Combining N-representability conditions on a budget: 10 electrons in 8 orbitals of the molecule NC=C=CO with its C4–O bond stretched to 1.60 Å

The molecule C₃H₅NO (SMILES NC=C=CO, with its heavy atoms numbered from the left), with its C4–O bond stretched from 1.37 to 1.60 Å. Bond lengths in Å: C2–C3 1.31; C3–C4 1.30. We keep 10 electrons in 8 atom-centred combinations of RHF/6-31G orbitals, and freeze the other 28. They are 1 = sp(C4→O), 2 = sp(O→C4), 3 = sp(O), 4 = p(O), 5 = p(C2), 6 = p(C3), 7 = p′(C3), 8 = p(C4).

H = Σ h_pq E_pq + ½ Σ (pq|rs)(E_pq E_rs − δ_qr E_ps), where E_pq = a_p†a_q + b_p†b_q, and a and b annihilate up and down electrons. Our bounds are for this finite model, defined by these rounded integrals, with h_pq = h_qp, (pq|rs) = (qp|rs) = (rs|pq) and all others zero. Repulsion integrals under 3 were replaced by their mean field. All energies are in millihartree.
h11 = −3718, h22 = −4941, h33 = −4861, h44 = −4568, h55 = −2036, h66 = −2815, h77 = −2826, h88 = −3242, h12 = −280, h13 = −86, h15 = −17, h16 = 87, h17 = −1, h23 = −314, h25 = 1, h26 = 17, h28 = −2, h35 = 5, h36 = 5, h47 = −13, h48 = −53, h56 = −169, h57 = −3, h58 = 1, h67 = 1, h68 = −3, h78 = −112
(11|11) = 755, (11|22) = 460, (11|33) = 350, (11|44) = 375, (11|55) = 188, (11|66) = 321, (11|77) = 321, (11|88) = 594, (22|22) = 933, (22|33) = 726, (22|44) = 745, (22|55) = 146, (22|66) = 214, (22|77) = 213, (22|88) = 340, (33|33) = 893, (33|44) = 724, (33|55) = 130, (33|66) = 182, (33|77) = 182, (33|88) = 279, (44|44) = 777, (44|55) = 139, (44|66) = 196, (44|77) = 196, (44|88) = 297, (55|55) = 613, (55|66) = 338, (55|77) = 329, (55|88) = 199, (66|66) = 616, (66|77) = 557, (66|88) = 327, (77|77) = 629, (77|88) = 340, (88|88) = 618
(12|12) = 12, (13|13) = 6, (14|14) = 3, (16|16) = 4, (18|18) = 56, (23|23) = 79, (24|24) = 59, (34|34) = 104, (56|56) = 6, (67|67) = 33, (78|78) = 6
(11|12) = 15, (11|13) = −32, (11|15) = −4, (11|16) = 17, (11|23) = 43, (11|56) = −4, (11|78) = −18, (22|12) = −7, (22|13) = 5, (22|16) = 10, (22|23) = 68, (22|26) = −8, (22|36) = −5, (22|47) = 5, (22|78) = −7, (33|12) = −22, (33|13) = 24, (33|16) = 6, (33|26) = −7, (33|36) = −7, (33|47) = 5, (33|48) = −8, (33|78) = −5, (44|12) = −13, (44|13) = 13, (44|16) = 7, (44|23) = 24, (44|26) = −6, (44|36) = −4, (44|47) = 5, (44|48) = −6, (44|78) = −5, (55|13) = −6, (55|16) = 4, (55|23) = 4, (55|56) = −9, (55|78) = −8, (66|13) = −14, (66|16) = 5, (66|23) = 9, (66|26) = −6, (66|47) = 3, (66|48) = −4, (66|56) = −5, (66|78) = −12, (77|13) = −14, (77|16) = 5, (77|23) = 9, (77|26) = −6, (77|47) = 4, (77|48) = −4, (77|56) = −6, (77|78) = −13, (88|13) = −24, (88|15) = −3, (88|16) = 8, (88|23) = 29, (88|48) = −5, (88|56) = −4, (88|78) = −13
(12|23) = 7, (12|48) = 3, (13|23) = −9, (14|18) = 6, (14|34) = 7, (16|78) = −3, (17|18) = −5, (18|24) = 11, (18|34) = 9, (18|38) = −5, (18|67) = −3, (23|48) = 3, (24|34) = 35, (28|34) = 3, (34|38) = −4

What is the best lower bound on the energy E of the lowest singlet that we can find, if the conditions that we add to P, Q and G may cost 2500 in all? The variational 2-RDM (two-electron reduced density matrix) lower bound, or bootstrap, is a semidefinite program. Its unknowns are the one- and two-body moments (expectation values), and it minimizes ⟨H⟩ under conditions that the true state meets. The moments that it finds, the minimizer, need not be those of any state. They can be taken real, and averaged over spin rotations. We start with the sum rules ⟨N⟩ = 10, ⟨E_pq N⟩ = 10⟨E_pq⟩ and ⟨S²⟩ = 0, and with ⟨O†O⟩ ≥ 0 for every O that removes two electrons (the P condition), adds two (Q) or moves one (G).

For orbital 1, say, α1 = a1†a1, β1 = b1†b1, α1′ = 1 − α1, n1 = E11, m1 = 2 − n1, q1 = n1 − 1, S1 is its spin, and z1 and s1 project on zero and single occupation. A configuration lists the number of electrons in each orbital. The upper bound comes from a trial state, here the lowest singlet eigenvector, at −22893.201. Its main configurations, with their weights rounded down, are 11221111 24.1%, 02221111 12.1%, 11220211 7.1%, 11221120 6.0%, 11221102 5.5%, 11222011 4.8%. Numbers are computed in floating point unless they are called proved. Proved bounds are rounded outwards. Unproved energies and gains can be off by 1 in their last digit, as we round them so that they add up. Working uses the printed numbers, an expectation value given without working uses the unrounded moments, and a 0 may be a small number rounded.

P, Q and G give −22901.856, which leaves a gap of 8.655. We show a few of the moments, rounded, in units of 10⁻⁴. We mostly pick ones that differ a lot from the trial state's, or that a test below depends on.
moment | meaning | trial state | minimizer
q8 | excess electrons in p(C4) | 252 | 222
q6q7 | excess electrons in p(C3) times excess electrons in p′(C3) | −250 | −417
q7q8 | excess electrons in p′(C3) times excess electrons in p(C4) | −3150 | −3182
S1·S8 | spin correlation of sp(C4→O) and p(C4) | 185 | 330
S6·S7 | spin correlation of p(C3) and p′(C3) | 193 | 349
E61 | an electron from sp(C4→O) to p(C3) | −2431 | −2611
E81² | a pair from sp(C4→O) to p(C4) | −70 | −237
Against the trial state, the minimizer changes the terms of H that move no electrons by −12.24. Among the others, it saves most on moving an electron from sp(C4→O) to p(C3) (−5.50).

Erdahl's T1 condition is ⟨O†O + OO†⟩ ≥ 0 for any sum O of products of three annihilators. The three-body terms cancel. T2 is like T1, but for products of a creator followed by two annihilators. The negative eigenvalues of the whole T1 matrix, over spin orbitals, add up to −2829 in those units, with most weight on products of the orbitals 567 (7%), 568 (6%), 127 (6%) and 128 (6%). Those of T2 add up to −14464, led by 8†56 (2%), 7†56 (2%), 7†78 (2%) and 8†78 (2%).

To find the numbered tests, we scan thousands of simple inequalities at the minimizer, and pick a few that it breaks, favouring short ones with a large estimated gain.

(1) An odd number of electrons in p(O), p′(C3) and p(C4) leaves a net spin. With Y = m4 − q7 − q8 − 1 and T = S4 + S7 + S8, Y + 2Tz is odd, so its square is at least 1, and averaging over rotations gives 3Y² + 4T² ≥ 3.
⟨Y²⟩ = ⟨3 − m4 + 2 q7 + 2 q8 + 2 z4 − s7 − s8 − 2 m4q7 − 2 m4q8 + 2 q7q8⟩ = 30000 − 508 + 2(224) + 2(222) + 2(7) − 6639 − 6535 − 2(182) − 2(290) + 2(−3182) = 9916
⟨T²⟩ = ⟨¾ s4 + ¾ s7 + ¾ s8 + 2 S4·S7 + 2 S4·S8 + 2 S7·S8⟩ = ¾(494) + ¾(6639) + ¾(6535) + 2(−215) + 2(−144) + 2(−4760) = 13
⟨3Y² + 4T² − 3⟩ = 3(9916) + 4(13) − 30000 = −200, which is impossible. The trial state gives 235.

(2) This tests the amplitude for moving an electron from p(O) to p(C4) with the T1 operators u = b6a7a8, v = a4b6a7 and w = a6b7a8, writing (u,v) for ⟨u†v + vu†⟩.
(u,u) = ⟨β6α7α8 + β6′α7′α8′⟩ = ⟨¼ + ¼ q6q7 + ¼ q6q8 + ¼ q7q8 − ⅓ S6·S7 − ⅓ S6·S8 + ⅓ S7·S8⟩ = 2500 + ¼(−417) + ¼(423) + ¼(−3182) − ⅓(349) − ⅓(−329) + ⅓(−4760) ≈ 113
(v,v) = ⟨α4β6α7 + α4′β6′α7′⟩ = ⟨¼ + ¼ q6 + ¼ q7 − ¼ m4q6 − ¼ m4q7 + ¼ q6q7 − ⅓ S4·S6 + ⅓ S4·S7 − ⅓ S6·S7⟩ = 2500 + ¼(532) + ¼(224) − ¼(8) − ¼(182) + ¼(−417) − ⅓(−17) + ⅓(−215) − ⅓(349) ≈ 2355
(w,w) = ⟨α6β7α8 + α6′β7′α8′⟩ = ⟨¼ + ¼ q6q7 + ¼ q6q8 + ¼ q7q8 − ⅓ S6·S7 + ⅓ S6·S8 − ⅓ S7·S8⟩ = 2500 + ¼(−417) + ¼(423) + ¼(−3182) − ⅓(349) + ⅓(−329) − ⅓(−4760) ≈ 3067
(u,v) = ⟨−a8†a4 + a8†a4β6 + a8†a4α7⟩ = ⟨⅓ E84q6 + ⅙ E84q7 + ⅙ E64E86 − ⅙ E74E87⟩ = ⅓(22) + ⅙(772) + ⅙(−1152) − ⅙(−3355) ≈ 503
(u,w) = ⟨−a6†b7†b6a7⟩ = ⟨⅔ S6·S7⟩ = ⅔(349) ≈ 233
(v,w) = 0
For O = 14u − 3v − w, (O,O) = 196(113) + 9(2355) + 3067 − 84(503) − 28(233) + 6(0) = −2366, which is impossible. The trial state gives 4039. Mixing in 2366/6405 ≈ 37% of the trial state would repair it, so alone it can close at most that much of the gap.

T2′ extends T2 by letting each of its two squares add its own single annihilators, on any of the same orbitals, to O. Braces limit O to some orbitals. Three sets in braces give the orbitals for each of O's three factors. Doublet or quartet limits O to that spin. We can ask that a few orbitals have a positive reduced density matrix, with only the electron numbers and spins that the other orbitals can complete. Its higher moments are new unknowns, shared with any other condition on those orbitals. Three-positivity is ⟨O†O⟩ ≥ 0 for every O with terms of degree one and three, with the three-body moments as new unknowns.
A condition's cost is its number of Lagrange multipliers: one for an equation or inequality, and r(r + 1)/2 for each spin block with r rows, which makes 6304 for P, Q and G. Its least eigenvalue is that of its matrix at the current minimizer, in the moments' units, with a row for each distinct product of operators. Its gain is the rise in the bound when we add it and solve again. A density matrix has a row for each allowed state. Higher moments are chosen to make the least eigenvalue as large as possible, even where kept conditions share them.
These are the candidates, each tried on its own. Some come from the tests. The others are of types drawn at random, with any orbitals picked from many choices for a large estimated gain, at this minimizer or at the one with another candidate added.
condition | cost | least eigenvalue | gain
(a) (2) alone | 1 | – | 0.085
(b) density matrix of {4,7,8} | 105 | −0.51 | 0.080
(c) T2 on {4,7,8} | 423 | −1.3 | 0.002
(d) T2′ on {4,7,8} | 606 | −1.3 | 0.003
(e) T2 on {1,2,5,6}†{4,7,8}{4,7,8} | 744 | −60 | 1.368
(f) T1 on {1,5,6,7,8} | 875 | −56 | 1.056
(g) three-positivity on {1,5,6} | 1094 | −22 | 0.411
(h) quartet T2 on {1,5,6,7,8} | 1275 | −49 | 0.999

Do the gains add? We try some pairs.
conditions | cost | sum of their gains | gain together
(a) and (c) | 424 | 0.087 | 0.094
(a) and (d) | 607 | 0.088 | 0.094
(a) and (e) | 745 | 1.453 | 1.368
(a) and (f) | 876 | 1.141 | 1.056
(b) and (d) | 711 | 0.083 | 0.080
(b) and (e) | 849 | 1.448 | 1.369
(c) and (d) | 1029 | 0.005 | 0.003
(c) and (g) | 1517 | 0.413 | 0.414
(e) and (g) | 1838 | 1.779 | 1.887
(f) and (g) | 1969 | 1.467 | 1.202
(f) and (h) | 2150 | 2.055 | 1.201
(g) and (h) | 2369 | 1.410 | 1.165
Of these pairs, (f) and (h) overlap most, by 0.854. (e) and (g) help each other most, by 0.108.

These are all the combinations that fit the budget and leave no room for another candidate.
conditions | cost | sum of their gains | gain together
(a), (b), (c), (d) and (e) | 1879 | 1.538 | 1.369
(a), (b), (c), (d) and (f) | 2010 | 1.226 | 1.110
(a), (b), (c), (d) and (g) | 2229 | 0.581 | 0.585
(a), (b), (c), (d) and (h) | 2410 | 1.169 | 1.093
(a), (b), (c), (e) and (f) | 2148 | 2.591 | 2.036
(a), (b), (c), (e) and (g) | 2367 | 1.946 | 1.894
(a), (b), (c), (f) and (g) | 2498 | 1.634 | 1.246
(a), (b), (d), (e) and (f) | 2331 | 2.592 | 2.036
(a), (b), (e) and (h) | 2125 | 2.532 | 2.050
(a), (b), (f) and (h) | 2256 | 2.220 | 1.263
(a), (b), (g) and (h) | 2475 | 1.575 | 1.251
(a), (c), (e) and (h) | 2443 | 2.454 | 2.035
(a), (d), (e) and (g) | 2445 | 1.867 | 1.887
We keep (a), (b), (e) and (h). Adding up the separate gains would have chosen (a), (b), (d), (e) and (f), and lost 0.014.

The gap is now 6.605. What is still wrong with the minimizer?
moment | meaning | trial state | minimizer
S1·S6 | spin correlation of sp(C4→O) and p(C3) | −336 | −441
S2·S5 | spin correlation of sp(O→C4) and p(C2) | −409 | −514
S2·S6 | spin correlation of sp(O→C4) and p(C3) | 155 | 237
E61 | an electron from sp(C4→O) to p(C3) | −2431 | −2621
E81² | a pair from sp(C4→O) to p(C4) | −70 | −246
Against the trial state, the minimizer changes the terms of H that move no electrons by −7.72. Among the others, it saves most on moving an electron from sp(C4→O) to p(C3) (−5.78).

The negative eigenvalues of T1 add up to −1793, led by 567 (8%), 128 (7%), 568 (5%) and 126 (5%). Those of T2 add up to −8466, led by 7†12 (2%), 8†56 (2%), 7†56 (2%) and 8†12 (2%).

Leaving out each addition in turn would lose 0.000, 0.015, 0.957 and 0.681. So (2) could now be dropped. For comparison, P, Q and G would leave 3.193 with all of T1 at a cost of 15792, or 0.294 with all of T2′ at a cost of 164856.

For the conditions that we kept, the Lagrange multipliers write H as a constant plus terms with nonnegative expectation values (a sum-of-squares certificate, too long to print). Rounding them and the trial state, checking in exact arithmetic and rounding the result outwards proves −22899.807 ≤ E ≤ −22893.200.
Evaluating the certificate in the trial state shows where the remaining gap is, rounded so as to add up: 0.432 in P, 1.125 in Q, 3.769 in G, 0.025 in the density matrix of {4,7,8}, 0.355 in T2 on {1,2,5,6}†{4,7,8}{4,7,8} and 0.899 in quartet T2 on {1,5,6,7,8}. The other condition has under 0.001.